Anticommuting sets for the Majorana–Hubbard model on an open ladder of three rungs

The γᵢ are Hermitian, with γᵢγⱼ + γⱼγᵢ = 2δᵢⱼ, and act on 8 states, of both fermion parities. A string is a Hermitian product such as iγ₁γ₂, and squares to 1. Enclose the lowest eigenvalue E₀ of
  (a) H = −2iγ₁γ₂ + iγ₁γ₃ + iγ₂γ₄ − iγ₃γ₄ + iγ₃γ₅ + iγ₄γ₆ − 2iγ₅γ₆ − 2γ₁γ₂γ₃γ₄ − 2γ₃γ₄γ₅γ₆
  (b) H = 3iγ₁γ₂ + 3iγ₁γ₃ + 3iγ₂γ₄ + 3iγ₃γ₄ + 3iγ₃γ₅ + 3iγ₄γ₆ + 3iγ₅γ₆ + 2γ₁γ₂γ₃γ₄ + 2γ₃γ₄γ₅γ₆

Bounds are rounded outwards (lower ones down, upper ones up). Percentages come from the rounded numbers as printed.

(a) Giving each term its own lowest eigenvalue, E₀ ≥ −13. These terms anticommute:
  iγ₁γ₂ with iγ₁γ₃, iγ₂γ₄
  iγ₁γ₃ with iγ₃γ₄, iγ₃γ₅, γ₃γ₄γ₅γ₆
  iγ₂γ₄ with iγ₃γ₄, iγ₄γ₆, γ₃γ₄γ₅γ₆
  iγ₃γ₄ with iγ₃γ₅, iγ₄γ₆
  iγ₃γ₅ with iγ₅γ₆, γ₁γ₂γ₃γ₄
  iγ₄γ₆ with iγ₅γ₆, γ₁γ₂γ₃γ₄
A sum Σ aP of mutually anticommuting strings squares to Σ a², so it is at least −√(Σ a²). Splitting the terms into such groups,
  −2iγ₁γ₂ + iγ₁γ₃ ≥ −√(4 + 1) = −√5
  iγ₂γ₄ − 2γ₃γ₄γ₅γ₆ ≥ −√(1 + 4) = −√5
  −2γ₁γ₂γ₃γ₄ + iγ₃γ₅ ≥ −√(4 + 1) = −√5
  iγ₄γ₆ − 2iγ₅γ₆ ≥ −√(1 + 4) = −√5
  −iγ₃γ₄ ≥ −1
and E₀ ≥ −1 − 4√5 ≥ −9.9443.

Putting a = ⟨P⟩ gives Σ⟨P⟩² ≤ 1 on any such set. These inequalities can be added with weights, even where the sets overlap. The weighted sets
  4 × {iγ₁γ₂, iγ₁γ₃}
  4 × {iγ₃γ₅, γ₁γ₂γ₃γ₄}
  2 × {iγ₂γ₄, iγ₃γ₄, iγ₄γ₆}
  1 × {iγ₃γ₅, iγ₅γ₆}
  3 × {iγ₄γ₆, iγ₅γ₆}
  1 × {iγ₁γ₃, γ₃γ₄γ₅γ₆}
  3 × {iγ₂γ₄, γ₃γ₄γ₅γ₆}
add up to 4⟨iγ₁γ₂⟩² + 5⟨iγ₁γ₃⟩² + 5⟨iγ₂γ₄⟩² + 2⟨iγ₃γ₄⟩² + 5⟨iγ₃γ₅⟩² + 5⟨iγ₄γ₆⟩² + 4⟨iγ₅γ₆⟩² + 4⟨γ₁γ₂γ₃γ₄⟩² + 4⟨γ₃γ₄γ₅γ₆⟩² ≤ 18. By Cauchy–Schwarz, with each squared coupling divided by its coefficient in that sum,
  ⟨H⟩² ≤ 18·(4/4 + 1/5 + 1/5 + 1/2 + 1/5 + 1/5 + 4/4 + 4/4 + 4/4) = 477/5,
so E₀ ≥ −9.7673.

For an upper bound, start from the state with iγ₁γ₂ = iγ₅γ₆ = 1, iγ₃γ₄ = −1. With c = cos θ and s = sin θ, U = exp(iθG/2) has U†PU = cP + i·sPG if P anticommutes with G. Apply U in turn for
  G = iγ₂γ₃, c₁ = 4/5, s₁ = −3/5
  G = iγ₃γ₆, c₂ = 12/13, s₂ = −5/13
  G = iγ₄γ₅, c₃ = 40/41, s₃ = 9/41
Only products of the fixed strings have nonzero means in the starting state, so ⟨iγ₁γ₂⟩ = ⟨γ₃γ₄γ₅γ₆⟩ = c₁ = 4/5, ⟨iγ₁γ₃⟩ = s₁c₂ = −36/65, ⟨iγ₂γ₄⟩ = s₁c₃ = −24/41, ⟨iγ₃γ₄⟩ = −c₁c₂c₃ − s₂s₃ = −339/533, ⟨iγ₃γ₅⟩ = s₂c₃ − c₁c₂s₃ = −1432/2665, ⟨iγ₄γ₆⟩ = c₁s₂c₃ − c₂s₃ = −268/533, ⟨iγ₅γ₆⟩ = ⟨γ₁γ₂γ₃γ₄⟩ = c₂c₃ + c₁s₂s₃ = 444/533. This gives ⟨H⟩ = −2·(4/5) − 36/65 − 24/41 + 339/533 − 1432/2665 − 268/533 − 2·(444/533) − 2·(444/533) − 2·(4/5) ≤ −8.0754.

Hence −9.7673 ≤ E₀ ≤ −8.0754, a gap of 21% of the trial energy's depth below the spectrum's mean (at 0). Numerically (uncertified) E₀ ≈ −8.1231, so the lower bound has 97% of the slack. In the numerical ground state the sets have Σ⟨P⟩² ≈ 0.98, 0.98, 1.00, 0.98, 0.98, 0.98, 0.98. Equality in the bound would need, among other things, ⟨iγ₃γ₄⟩ ≈ 0.92, ⟨iγ₁γ₂⟩ ≈ 0.92 and ⟨iγ₅γ₆⟩ ≈ 0.92, where that state has −0.73, 0.86 and 0.86.

(b) Term by term, E₀ ≥ −25. Grouping the terms,
  3iγ₁γ₂ + 3iγ₁γ₃ ≥ −√(9 + 9) = −3√2
  3iγ₂γ₄ + 3iγ₃γ₄ + 3iγ₄γ₆ ≥ −√(9 + 9 + 9) = −3√3
  3iγ₃γ₅ + 3iγ₅γ₆ ≥ −√(9 + 9) = −3√2
  2γ₁γ₂γ₃γ₄ + 2γ₃γ₄γ₅γ₆ ≥ −4 (term by term)
and E₀ ≥ −4 − 6√2 − 3√3 ≥ −17.6815.

The weighted sets
  6 × {iγ₁γ₂, iγ₁γ₃}
  4 × {iγ₃γ₅, γ₁γ₂γ₃γ₄}
  8 × {iγ₂γ₄, iγ₃γ₄, iγ₄γ₆}
  5 × {iγ₃γ₅, iγ₅γ₆}
  1 × {iγ₄γ₆, iγ₅γ₆}
  3 × {iγ₁γ₃, γ₃γ₄γ₅γ₆}
  1 × {iγ₂γ₄, γ₃γ₄γ₅γ₆}
add up to 6⟨iγ₁γ₂⟩² + 9⟨iγ₁γ₃⟩² + 9⟨iγ₂γ₄⟩² + 8⟨iγ₃γ₄⟩² + 9⟨iγ₃γ₅⟩² + 9⟨iγ₄γ₆⟩² + 6⟨iγ₅γ₆⟩² + 4⟨γ₁γ₂γ₃γ₄⟩² + 4⟨γ₃γ₄γ₅γ₆⟩² ≤ 28. By Cauchy–Schwarz,
  ⟨H⟩² ≤ 28·(9/6 + 9/9 + 9/9 + 9/8 + 9/9 + 9/9 + 9/6 + 4/4 + 4/4) = 567/2,
so E₀ ≥ −9√14/2 ≥ −16.8375.

For an upper bound, take the state with iγ₁γ₂ = iγ₃γ₄ = iγ₅γ₆ = −1. Only products of the fixed strings have nonzero means, so ⟨iγ₁γ₃⟩ = ⟨iγ₂γ₄⟩ = ⟨iγ₃γ₅⟩ = ⟨iγ₄γ₆⟩ = 0, ⟨γ₁γ₂γ₃γ₄⟩ = ⟨γ₃γ₄γ₅γ₆⟩ = −1. This gives ⟨H⟩ = 3·(−1) + 3·(−1) + 3·(−1) + 2·(−1) + 2·(−1) = −13.

Hence −16.8375 ≤ E₀ ≤ −13, a gap of 30% of the trial energy's depth below the spectrum's mean (at 0). Numerically E₀ ≈ −13.0000, so the lower bound has all of the slack. In the ground state the sets have Σ⟨P⟩² ≈ 1.00, 1.00, 1.00, 1.00, 1.00, 1.00, 1.00. Equality in the bound would need, among other things, ⟨iγ₁γ₃⟩ ≈ −0.55, ⟨iγ₂γ₄⟩ ≈ −0.55 and ⟨iγ₃γ₅⟩ ≈ −0.55, where that state has 0.00, 0.00 and 0.00.